Weighted clusters for the spin-1/2 XXZ model on the doubly decorated square lattice, J = (1, 1), Δ = 3

Spins 1/2 sit on the infinite square lattice with two extra sites in a row on every bond. Its 2D cell has five sites (A, B1 to B4), and B2(−1,0) is B2 shifted by (−1,0) cells. Each cell's six bonds form two symmetry classes:
class 1, J₁ = 1: A–B1, A–B2, A–B3, A–B4 (making four-arm stars)
class 2, J₂ = 1: B1–B2(−1,0), B3–B4(0,−1) (making dimers)
H = Σ J (SˣᵢSˣⱼ + SʸᵢSʸⱼ + Δ SᶻᵢSᶻⱼ) counts each bond once, with Δ = 3 and ħ = 1. Bound the ground-state energy per site, e.

Bounds are rounded outwards (lower ones down, upper ones up). Gaps and percentages come from the printed numbers.

Let t₁, t₂ be the means of ⟨SˣSˣ + SʸSʸ⟩ over each class and z₁, z₂ those of ⟨SᶻSᶻ⟩ over each class. Then e = 0.8 t₁ + 0.4 t₂ + 2.4 z₁ + 1.2 z₂. One bond splits by its total Sᶻ, with levels −1.25, −0.25, 0.75. Term by term, e ≥ −(6/5) × 1.25 = −1.5000.

Any state bounds e from above. These repeat a unit along the given cell vectors, perhaps with commuting or disjoint gates on top, so that interval arithmetic can evaluate them on the infinite lattice.
optimized unit | repeated by | e ≤
ten unentangled spins | (1,1) (1,−1) | −0.9 + 10⁻⁶
ten spins with 12 commuting gates exp(−iθSᶻSᶻ), one a bond, in local axes | (1,1) (1,−1) | −0.9634
one 16-site and one 4-site cluster | (2,−2) (1,1) | −0.9512
one 16-site and one 4-site cluster joined by three 4-site and one 2-site gate | (2,−2) (1,1) | −0.9653

For Anderson's cluster bound, spread one cell's total couplings, 4 for t₁, 2 for t₂, 12 for z₁ and 6 for z₂, over the matching terms in a cluster, to make an operator W. Averaged over its symmetry copies, ⟨W⟩ = 5e in the ground state, so e ≥ λ/5 for its lowest eigenvalue λ. The weights can be tuned, and other terms added with weights that cancel over equivalent places, since neither changes that average. These are six of 43 clusters tried with tuned weights, each the best trade-off of bound and simplicity in its size range, except V, picked as a weaker contrast:
I, A with three of its four neighbours and one further site: A, B1, B3, B4, B2(−1,0)
II, A with its four neighbours and two further sites: A, B1, B2, B3, B4, B3(0,1), B4(0,−1)
III, A with its four neighbours and four further sites: A, B1, B2, B3, B4, B1(1,0), B2(−1,0), B3(0,1), B4(0,−1)
IV, A with its four neighbours and six further sites: A, B1, B2, B3, B4, B1(1,0), B2(−1,0), B3(0,1), B4(0,−1), A(0,1), A(0,−1)
V, a dodecagon: A, B1, B2(−1,0), A(−1,0), B3(−1,0), B4(−1,−1), A(−1,−1), B2(−1,−1), B1(0,−1), A(0,−1), B4(0,−1), B3
VI, a class-2 bond with its two neighbours and ten further sites: B1, B2(−1,0), A, A(−1,0), B2, B1(−1,0), B3, B4, B3(−1,0), B4(−1,0), B3(0,1), B4(0,−1), B3(−1,1), B4(−1,−1)

The table has certified lower bounds on e, with the number of free weights in brackets. The gap is from a row's best bound to the best trial state's energy, relative to that energy's magnitude, 0.9653.
cluster | sites | bonds by class | equal weights | tuned weights | added pair terms | added four-site terms | gap | seconds
I | 5 | 3+1 | −1.0493 | −1.0122 (2) | none free | none free | 4.9% | 0.1
II | 7 | 4+2 | −1.0033 | −0.9805 (2) | −0.9763 (4) | −0.9754 (12) | 1.0% | 0.3
III | 9 | 4+4 | −0.9712 | none free | none free | none free | 0.61% | 0.1
IV | 11 | 6+4 | −1.0098 | −0.9671 (6) | −0.9668 (18) | not run | 0.16% | 2
V | 12 | 8+4 | −0.9990 | none free | none free | not run | 3.5% | 0.3
VI | 14 | 8+5 | −0.9853 | −0.9675 (6) | −0.9663 (20) | not run | 0.10% | 9
On VI, tuned weights close 89% of the gap from −0.9853 and added pair terms 6.0%. The 11 sites of IV beat the 12 of V by 0.0322.

Number the sites of IV from 1 to 11. Each row's terms share its weight evenly.
for | terms | equal weight | mean in a ground state of that W | tuned weight
t₁ | 1–2, 1–3 | 4/3 | −0.083 | 1.4
t₁ | 1–4, 1–5 | 4/3 | −0.100 | 2.1
t₁ | 8–10, 9–11 | 4/3 | −0.327 | 0.5
t₂ | 2–7, 3–6 | 1 | −0.236 | 1
t₂ | 4–9, 5–8 | 1 | −0.102 | 1
z₁ | 1–2, 1–3 | 4 | −0.209 | 6.2
z₁ | 1–4, 1–5 | 4 | −0.231 | 5.7
z₁ | 8–10, 9–11 | 4 | −0.244 | 0.1
z₂ | 2–7, 3–6 | 3 | −0.246 | 0.1
z₂ | 4–9, 5–8 | 3 | −0.185 | 5.9
Equal weights let t₁ be −0.327 on 8–10 but −0.083 on the equivalent 1–2. Tuning gives these two terms the weights 0.25 and 0.70, and both means become −0.085 in a mixture of the tuned W's lowest states. For total Sᶻ = 1/2, 3/2, 5/2, 7/2, 9/2, W's lowest levels are −4.8356, −4.7843, −4.7011, −3.2020, −1.6725, and no other sector goes below the least of them. With these rounded weights, interval Cholesky factorization proves W ≥ −4.8356, so e ≥ −0.9672. The table's −0.9671 comes from a separate certificate, with the weights tuned to seven decimals.

The best lower bound is the table's entry for VI with added pair terms, whose certificate isn't printed. So −0.9663 ≤ e ≤ −0.9653. Quantum Monte Carlo on 980 sites at temperature 1/40 gives an uncertified −0.9657 ± 0.0001.

Retuning cluster IV, without added terms, at other values of Δ gives these bounds, beside its uncertified means:
Δ | e ≥ | t₁ | t₂ | z₁ | z₂
0 | −0.3648 | −0.27 | −0.36 | −0.06 | −0.12
1 | −0.4929 | −0.22 | −0.38 | −0.11 | −0.19
2 | −0.7020 | −0.13 | −0.26 | −0.19 | −0.23
4 | −1.2501 | −0.06 | −0.13 | −0.24 | −0.25
5 | −1.5401 | −0.05 | −0.10 | −0.24 | −0.25
7 | −2.1286 | −0.04 | −0.07 | −0.25 | −0.25
Used as a trial state at another Δ, the original ground state has energy e + (0.8 z₁ + 0.4 z₂)(Δ − 3), which can't be below that row's bound. Since e ≤ −0.9653, Δ = 4 gives 0.8 z₁ + 0.4 z₂ ≥ (−1.2501 + 0.9653)/1 ≥ −0.285 and Δ = 2 gives 0.8 z₁ + 0.4 z₂ ≤ (−0.7020 + 0.9653)/(−1) ≤ −0.263.